28 free fermions in a polyomino of 14 squares

· · · A B
C D E F G
H I J K ·
L M N · ·

A to N are unit squares. Spinless fermions fill the lowest 28 levels λₙ of the continuum −∇² in their union, which has hard walls. Bound each level and the total energy. Which particle numbers close a shell?

Bounds, including those on the gaps between levels, are rounded outwards (lower ones down, upper ones up). Gaps and percentages come from the printed bounds.

With area 14, the Li–Yau bound on the sum is 2π×28²/14 ≥ 351.8. Cutting the region into rectangles, and freeing each side that isn't entirely wall, lowers every level. A rectangle's levels are π² times the sum of (half-waves/length)² along x and y:

piece | size | hard on | levels/π²
ABFG | 2×2 | right, top | (1/4)² + (1/4)² = 1/8; (1/4)² + (3/4)² = 5/8; (3/4)² + (1/4)² = 5/8; (3/4)² + (3/4)² = 9/8; (1/4)² + (5/4)² = 13/8; (5/4)² + (1/4)² = 13/8; (3/4)² + (5/4)² = 17/8; (5/4)² + (3/4)² = 17/8; too high: (1/4)² + (7/4)² = 25/8
CDEHIJLMN | 3×3 | left, bottom, top | (1/6)² + (1/3)² = 5/36; (1/2)² + (1/3)² = 13/36; (1/6)² + (2/3)² = 17/36; (1/2)² + (2/3)² = 25/36; (5/6)² + (1/3)² = 29/36; (1/6)² + 1 = 37/36; (5/6)² + (2/3)² = 41/36; (1/2)² + 1 = 5/4; (7/6)² + (1/3)² = 53/36; (5/6)² + 1 = 61/36; (1/6)² + (4/3)² = 65/36; (7/6)² + (2/3)² = 65/36; (1/2)² + (4/3)² = 73/36; (7/6)² + 1 = 85/36; (3/2)² + (1/3)² = 85/36; (5/6)² + (4/3)² = 89/36; (3/2)² + (2/3)² = 97/36; too high: (1/6)² + (5/3)² = 101/36
K | 1×1 | right, bottom | (1/2)² + (1/2)² = 1/2; (1/2)² + (3/2)² = 5/2; (3/2)² + (1/2)² = 5/2; too high: (3/2)² + (3/2)² = 9/2

Hard partitions raise every level:

piece | size | levels/π²
ABFG | 2×2 | (1/2)² + (1/2)² = 1/2; (1/2)² + 1 = 5/4; 1 + (1/2)² = 5/4; 1 + 1 = 2; (1/2)² + (3/2)² = 5/2; (3/2)² + (1/2)² = 5/2; 1 + (3/2)² = 13/4; (3/2)² + 1 = 13/4; too high: (1/2)² + 2² = 17/4
CDEHIJLMN | 3×3 | (1/3)² + (1/3)² = 2/9; (1/3)² + (2/3)² = 5/9; (2/3)² + (1/3)² = 5/9; (2/3)² + (2/3)² = 8/9; (1/3)² + 1 = 10/9; 1 + (1/3)² = 10/9; (2/3)² + 1 = 13/9; 1 + (2/3)² = 13/9; (1/3)² + (4/3)² = 17/9; (4/3)² + (1/3)² = 17/9; 1 + 1 = 2; (2/3)² + (4/3)² = 20/9; (4/3)² + (2/3)² = 20/9; 1 + (4/3)² = 25/9; (4/3)² + 1 = 25/9; (1/3)² + (5/3)² = 26/9; (5/3)² + (1/3)² = 26/9; (2/3)² + (5/3)² = 29/9; (5/3)² + (2/3)² = 29/9; too high: (4/3)² + (4/3)² = 32/9
K | 1×1 | 1 + 1 = 2; too high: 1 + 2² = 5

Crouzeix–Raviart levels μₙ on triangles of diameter at most h give 1/λₙ ≤ 1/μₙ + (0.1893h)² (Liu). This proves λ₃₁ ≥ 34.6, which lets the Lehmann–Goerisch method turn 30 piecewise polynomial Ritz functions into lower bounds. Level by level, there are four lower bounds and two upper ones:

n | ≥ cut | ≥ enclosing 5×4 box | ≥ Liu | ≥ Lehmann | ≤ Ritz | ≤ partitioned
1 | 1.23 | 1.01 | 1.91 | 1.92148 | 1.92149 | 2.20
2 | 1.37 | 2.19 | 3.55 | 3.57655 | 3.57657 | 4.94
3 | 3.56 | 2.86 | 4.84 | 4.86031 | 4.86033 | 5.49
4 | 4.66 | 4.04 | 5.40 | 5.42177 | 5.42178 | 5.49
5 | 4.93 | 4.16 | 6.95 | 6.97735 | 6.97737 | 8.78
6 | 6.16 | 5.94 | 8.66 | 8.70134 | 8.70135 | 10.97
7 | 6.16 | 6.02 | 10.06 | 10.13028 | 10.13031 | 10.97
8 | 6.85 | 6.93 | 10.82 | 10.88269 | 10.88271 | 12.34
9 | 7.95 | 7.13 | 11.66 | 11.74366 | 11.74369 | 12.34
10 | 10.14 | 8.78 | 12.46 | 12.53569 | 12.53570 | 14.26
11 | 11.10 | 9.10 | 13.16 | 13.23632 | 13.23633 | 14.26
12 | 11.24 | 10.26 | 14.23 | 14.31440 | 14.31442 | 18.65
13 | 12.33 | 10.48 | 16.53 | 16.64494 | 16.64497 | 18.65
14 | 14.53 | 11.44 | 17.04 | 17.20265 | 17.20269 | 19.74
15 | 16.03 | 11.86 | 18.36 | 18.52405 | 18.52407 | 19.74
16 | 16.03 | 12.33 | 19.60 | 19.73920 | 19.73921 | 19.74
17 | 16.72 | 13.42 | 20.28 | 20.46713 | 20.46718 | 21.94
18 | 17.82 | 14.82 | 20.90 | 21.12964 | 21.12972 | 21.94
19 | 17.82 | 15.42 | 22.06 | 22.31453 | 22.31464 | 24.68
20 | 20.01 | 15.81 | 22.72 | 22.94329 | 22.94336 | 24.68
21 | 20.97 | 16.18 | 24.28 | 24.54628 | 24.54642 | 27.42
22 | 20.97 | 16.67 | 25.40 | 25.69226 | 25.69251 | 27.42
23 | 23.30 | 17.00 | 25.88 | 26.16140 | 26.16171 | 28.52
24 | 23.30 | 18.97 | 27.53 | 27.82902 | 27.82960 | 28.52
25 | 24.39 | 19.73 | 28.11 | 28.49719 | 28.49750 | 31.81
26 | 24.67 | 19.76 | 29.14 | 29.51670 | 29.51755 | 31.81
27 | 24.67 | 19.96 | 30.55 | 30.92665 | 30.92839 | 32.08
28 | 26.59 | 21.73 | 31.18 | 31.60558 | 31.60748 | 32.08

Below, bracketing sums the cut and partitioned columns, and the finer Liu row and the last row sum theirs. The other rows are separate runs. Rows with a polynomial degree use Lehmann–Goerisch and Ritz, on meshes that are plain or graded towards the re-entrant corners. Liu's totals are compared with the last upper bound.

method | size | total ≥ | total ≤ | gap/upper | time
bracketing | 3 and 3 pieces | 395 | 532 | 26% | –
Liu, h = 0.35 | 636 edges | 425.3 | – | 13% | 0.1 s
Liu, h = 0.088 | 10608 edges | 483.2 | – | 0.99% | 2.5 s
degree 2 | 189 functions | no bound, as Ritz value 30 is 35.88 | 510.3 | – | 10 ms
degree 3 | 451 functions | 480.4 | 489.5 | 1.9% | 50 ms
degree 3, graded | 757 functions | 483.1 | 489.0 | 1.2% | 90 ms
degree 5, graded | 3051 functions | 488.0423 | 488.0491 | 0.0014% | 0.3 s

With λ₂₉ ≥ 31.86382, the lower bounds' mean spacing is 1.07. The widest proved gaps follow twelve particles (at least 2.33, or 2.2 spacings), five particles (at least 1.72, or 1.6 spacings) and 23 particles (at least 1.66, or 1.6 spacings). Even the narrowest, after 28 particles, is at least 0.25, so all 28 levels are simple.